Spin conditions in density-matrix bounds: BeSiH₃ with Be–Si at 3.2 Å, (3e, 5o)

The model geometry is C3v, with these bond lengths in Å: Be–Si 2.23; each Si–H 1.50. Angle: H1–Si–H2 107°. From there Be–Si is set to 3.2 Å, the pieces moving rigidly. H is the Coulomb Hamiltonian of 3 electrons in the 5 natural orbitals of a ²A′ CASSCF/cc-pVDZ solution, with 9 inner orbitals (7 a′, 2 a″) kept full. This finite model is defined by its integrals in double precision, and its lower bounds say nothing about the continuum.

Orbitals (Cs labels; main atomic weights):
1 (a′): σ(Be–Si); Be 2s 79%, Si 3p 17%
2 (a′): σ*(Be–Si); Si 3p 53%, Be 2s 20%
3 (a′), 4 (a′), 5 (a″): Be 2p

The determinant Φ with occupations |21000⟩ and unpaired spins up lies at −305.1900 hartree. E is H's lowest doublet eigenvalue, in millihartree (mEh) from there, and −E will be called the correlation energy. How much does each way of imposing the spin tighten the lower bound, and can the bounds order the doublet and the quartet of this H?

Energy bounds are rounded outwards (lower ones down, upper ones up). The gaps and percentages that follow come from the printed numbers, and are rounded up where marked ≤.

⟨H⟩ is linear in the one- and two-electron density matrices (the moments), so its minimum under conditions that every state obeys is a lower bound, here certified in interval arithmetic. The minimizing moments are called the optimum. With annihilators a, occupations n = a†a and their total N, ⟨B†B⟩ ≥ 0 for any linear combination B of monomials aa (D), a†a† (Q) or a†a (G). For aaa (T1) or a†aa (T2), the three-electron terms cancel in ⟨B†B + BB†⟩ ≥ 0. T2′ is ⟨B†B + CC†⟩ ≥ 0, where C is of type a†aa and B adds single annihilators to it.

Full CI (24 ²A′ functions) gives a state Ψ with the leading weights |21000⟩ 0.883, |11100⟩ 0.046, |01020⟩ 0.019, |01002⟩ 0.019, |01200⟩ 0.014, |10020⟩ 0.0077 and occupations 1.829, 0.985, 0.076, 0.055, 0.055. Ψ proves E ≤ −48.468 and is numerically exact, so a lower bound's gap to that is its own slack. The lowest quartet (⁴A′, led by |11010⟩ 0.987, |10110⟩ 0.012) is at most 70.133.

With only ⟨X(N − 3)⟩ = 0, for X = 1 or a†a, every spin is admitted. ⟨X(S_z − 1/2)⟩ = 0 admits every S ≥ 1/2. ⟨S²⟩ = 3/4 can also be put on spin-averaged moments. One can also fix ⟨S²⟩ together with any S_z of the doublet. In the top component, S_z = 1/2, which is Ψ's and has 2 ↑ and 1 ↓ electrons, ⟨S₋S₊⟩ = 3/4 − 1/2×3/2 = 0, so ⟨XS₊⟩ = 0 as well.

Lower bounds on E, with gaps over the correlation energy:
imposed | moments | DQG | DQG+T1 | DQG+T1+T2′ | seconds | ⟨S²⟩ at DQG
no spin | 118 | −52.45 (8.2%) | −51.25 (5.7%) | −48.469 (≤ 0.0021%) | 0.03/0.05/0.2 | 0.59
S², averaged | 118 | −50.95 (5.1%) | −49.923 (3.0%) | −48.469 (≤ 0.0021%) | 0.03/0.05/0.2 | 0.75
S_z = 1/2 alone | 273 | −48.469 (≤ 0.0021%) | −48.469 (≤ 0.0021%) | −48.469 (≤ 0.0021%) | 0.1/0.1/0.5 | 0.75
S², S_z = 1/2, S₊ | 273 | −48.469 (≤ 0.0021%) | −48.469 (≤ 0.0021%) | −48.469 (≤ 0.0021%) | 0.07/0.1/0.5 | 0.75

The top component closes 99.96% of the averaged DQG gap.

With averaged moments, the DQG optimum violates T1, for example on orbitals 1 [σ(Be–Si)], 2 [σ*(Be–Si)] and 3, 4, 5 [Be 2p]. Take B₁ = a₅↓a₅↑a₄↑, B₂ = a₄↑a₃↓a₃↑, B₃ = a₄↑a₁↓a₁↑ and B₄ = a₄↑a₂↓a₂↑ (braces are anticommutators).
rounded mean of | averaged Ψ | DQG
{B₁†, B₁} = n₄↑n₅↑n₅↓ + (1−n₄↑)(1−n₅↑)(1−n₅↓) = 1 − n₄↑ − n₅↑ − n₅↓ + n₄↑n₅↑ + n₄↑n₅↓ + n₅↑n₅↓ | 0.9451 | 0.9395
{B₂†, B₂} = n₃↑n₃↓n₄↑ + (1−n₃↑)(1−n₃↓)(1−n₄↑) | 0.9111 | 0.9192
{B₃†, B₃} = n₁↑n₁↓n₄↑ + (1−n₁↑)(1−n₁↓)(1−n₄↑) | 0.0341 | 0.0533
{B₄†, B₄} = n₂↑n₂↓n₄↑ + (1−n₂↑)(1−n₂↓)(1−n₄↑) | 0.0084 | 0.0131
{B₁†, B₂} = [n₄↑ + (1−n₄↑)]a†₅↑a†₅↓a₃↓a₃↑ = a†₅↑a†₅↓a₃↓a₃↑ | 0.0177 | 0.0202
{B₁†, B₃} = [n₄↑ + (1−n₄↑)]a†₅↑a†₅↓a₁↓a₁↑ = a†₅↑a†₅↓a₁↓a₁↑ | −0.1303 | −0.1432
{B₁†, B₄} = [n₄↑ + (1−n₄↑)]a†₅↑a†₅↓a₂↓a₂↑ = a†₅↑a†₅↓a₂↓a₂↑ | −0.0028 | 0.0012
{B₂†, B₃} = [n₄↑ + (1−n₄↑)]a†₃↑a†₃↓a₁↓a₁↑ = a†₃↑a†₃↓a₁↓a₁↑ | −0.1114 | −0.1290
{B₂†, B₄} = [n₄↑ + (1−n₄↑)]a†₃↑a†₃↓a₂↓a₂↑ = a†₃↑a†₃↓a₂↓a₂↑ | −0.0005 | 0.0022
{B₃†, B₄} = [n₄↑ + (1−n₄↑)]a†₁↑a†₁↓a₂↓a₂↑ = a†₁↑a†₁↓a₂↓a₂↑ | 0.0002 | −0.0154
For B = B₁ + B₂ + 7B₃ + 7B₄, the last column gives ⟨B†B + BB†⟩ = 0.9395 + 0.9192 + 49×0.0533 + 49×0.0131 + 2×0.0202 − 14×0.1432 + 14×0.0012 − 14×0.1290 + 14×0.0022 − 98×0.0154 = −0.1197, against 0.5637 in the averaged Ψ.

With averaged moments, the DQG optimum violates T2, for example on orbitals 1 [σ(Be–Si)], 2 [σ*(Be–Si)] and 3 [Be 2p]. Take B₁ = a†₁↓a₃↓a₂↑, B₂ = a†₃↑a₂↑a₁↑ and B₃ = a†₁↓a₂↓a₁↑.
rounded mean of | averaged Ψ | DQG
{B₁†, B₁} = (1−n₁↓)n₂↑n₃↓ + n₁↓(1−n₂↑)(1−n₃↓) = n₁↓ − n₁↓n₂↑ − n₁↓n₃↓ + n₂↑n₃↓ | 0.464 | 0.479
{B₂†, B₂} = n₁↑n₂↑(1−n₃↑) + (1−n₁↑)(1−n₂↑)n₃↑ | 0.458 | 0.465
{B₃†, B₃} = n₁↑(1−n₁↓)n₂↓ + (1−n₁↑)n₁↓(1−n₂↓) | 0.047 | 0.015
{B₁†, B₂} = −[n₂↑ + (1−n₂↑)]a†₃↑a†₃↓a₁↓a₁↑ = −a†₃↑a†₃↓a₁↓a₁↑ | 0.111 | 0.129
{B₁†, B₃} = [(1−n₁↓) + n₁↓]a†₂↑a†₃↓a₂↓a₁↑ = a†₂↑a†₃↓a₂↓a₁↑ | 0.093 | 0.092
{B₂†, B₃} = [n₁↑ + (1−n₁↑)]a†₁↓a†₂↑a₃↑a₂↓ = a†₁↓a†₂↑a₃↑a₂↓ | 0.093 | 0.092
For B = B₁ + B₂ − 5B₃, the last column gives ⟨B†B + BB†⟩ = 0.479 + 0.465 + 25×0.015 + 2×0.129 − 10×0.092 − 10×0.092 = −0.263, against 0.459 in the averaged Ψ.

The quartet is bounded with averaged moments and ⟨S²⟩ = 15/4. With the top component's bounds and the two trial energies, that encloses its height above the doublet.
conditions | quartet ≥ | at least | at most
DQG | 70.132 | 70.132 − (−48.468) = 118.600 | 70.133 − (−48.469) = 118.602
DQG+T1 | 70.132 | 70.132 − (−48.468) = 118.600 | 70.133 − (−48.469) = 118.602
DQG+T1+T2′ | 70.132 | 70.132 − (−48.468) = 118.600 | 70.133 − (−48.469) = 118.602
DQG proves that the doublet is the lower of the two in these orbitals, and the last rung pins the splitting to a width of 0.002, or 0.0017% of the trial energies' difference.